Two bosons and an impurity in a one-dimensional trap

Two identical bosons A of mass 1 and an atom B of mass 6 move on a continuous line, each in a harmonic trap with ħ = ω = 1. Pairs repel by gδ(x − x′), with g(AA) = 3 and g(AB) = 2. E is the lowest level of odd parity of the internal motion, without the centre of mass's ½.

Bounds are rounded outwards (lower ones down, upper ones up). Gaps come from the printed numbers.

In mass-scaled coordinates this is a plane oscillator, where a pair of reduced mass μ makes a δ line of strength γ = g√μ: 3√(1/2) = 2.1213 for AA and 2√(6/7) = 1.8516 for AB. Each ordering fills a wedge of angle φ, with cos²φ = (1/2) × (6/7)/1² = 3/7 (49.107°) for AAB and cos²φ = (6/7) × (6/7)/6² = 1/49 (81.787°) for ABA. Free levels are 2, 4, 4, 6, 6, 6, 8, 8, …, and hard cores on all three pairs give 1 + 180°/49.107° in AAB, so 2 ≤ E ≤ 4.666.

In the free state with (1, 0) quanta along and across AA, √π V = 2.1213 + 2 × 1.8516 × 3/7 ≈ 3.708, so first order estimates 2 + 3.708/√π = 4.092.

Weinstein weakens each line by letting it act on only n Hermite modes. With G their free resolvent, each negative eigenvalue of 1/γ + G(ε) is a level lifted above ε. Take ε = 3.2 and the mode x exp(−x²/2), which leaves 1.7 for the motion across. On one line G = Γ(−0.6)/2Γ(−0.1) = 0.17298. Between lines whose directions differ by θ, √π G = Σⱼ C(2j, j) 4⁻ʲ cos²ʲ⁻¹θ (cos²θ − 2j sin²θ)/(2j + 2 − ε):
AA and AB, θ = 49.107°: √(3/7) × [−1/1.2 − (5/14)/0.8 − (117/392)/2.8 − (135/784)/4.8 − 0.0892/6.8 + …], so the whole series gives G = −0.53318
AB and the other AB, θ = 180° − 81.787°: −√(1/49) × [−1/1.2 − (95/98)/0.8 − (573/19208)/2.8 − 0.000762/4.8 − 1.82×10⁻⁵/6.8 + …], so G = 0.16570.
On AA and the normalized sum of the AB modes (whose coupling to AA gains √2), 1/γ + G = [[0.47140 + 0.17298, −0.75403], [−0.75403, 0.54006 + 0.17298 + 0.16570]], with eigenvalues −0.0015 and 1.52. Of one free level under 3.2, none can stay, so E ≥ 3.2. At 3.25, [[0.689, −0.753], [−0.753, 0.927]] lifts zero of one, too few.

Rayleigh–Ritz with polynomials in each wedge's polar coordinates gives upper bounds. Gaps are relative to the shift from 2, about 1.31.
n | trial functions | lower | upper | gap | time
1 | 4 | 3.20 | 3.65 | 34% | 40 ms
2 | 12 | 3.305 | 3.319 | 1.1% | 40 ms
4 | 40 | 3.31149 | 3.31207 | 0.044% | 50 ms
8 | 84 | 3.311996 | 3.312068 | 0.0055% | 70 ms
16 | 180 | 3.312057 | 3.312068 | 0.00084% | 0.15 s
32 | 288 | 3.3120659 | 3.3120677 | 0.00014% | 0.32 s
So 3.3120659 ≤ E ≤ 3.3120677. Eight modes give 2.466 without AA (whose trial ⟨V⟩ is 0.417) and 2.599 without AB (whose trial ⟨V⟩ is 0.351).

The same methods enclose the other low levels of this symmetry.
level | free | bounds (lower at n = 8) | all cores hard
second | 4 | [4.857582, 4.857584] | 1 + 360°/81.787° ≈ 5.402 in ABA
third | 4 | [5.19530, 5.19559] | 3 + 180°/49.107° ≈ 6.665 in AAB
fourth | 6 | [6.707566, 6.707569] | 3 + 360°/81.787° ≈ 7.402 in ABA
fifth | 6 | [6.902391, 6.902394] | 1 + 360°/49.107° ≈ 8.331 in AAB
sixth | 6 | [7.10761, 7.10833] | 5 + 180°/49.107° ≈ 8.665 in AAB

Scaling all couplings:
g(AA), g(AB) | lower at n = 16 | upper
0.3, 0.2 | 2.1989116 | 2.1989118
1.5, 1 | 2.8184537 | 2.8184580
6, 4 | 3.825230 | 3.825243
30, 20 | 4.4786804 | 4.4786828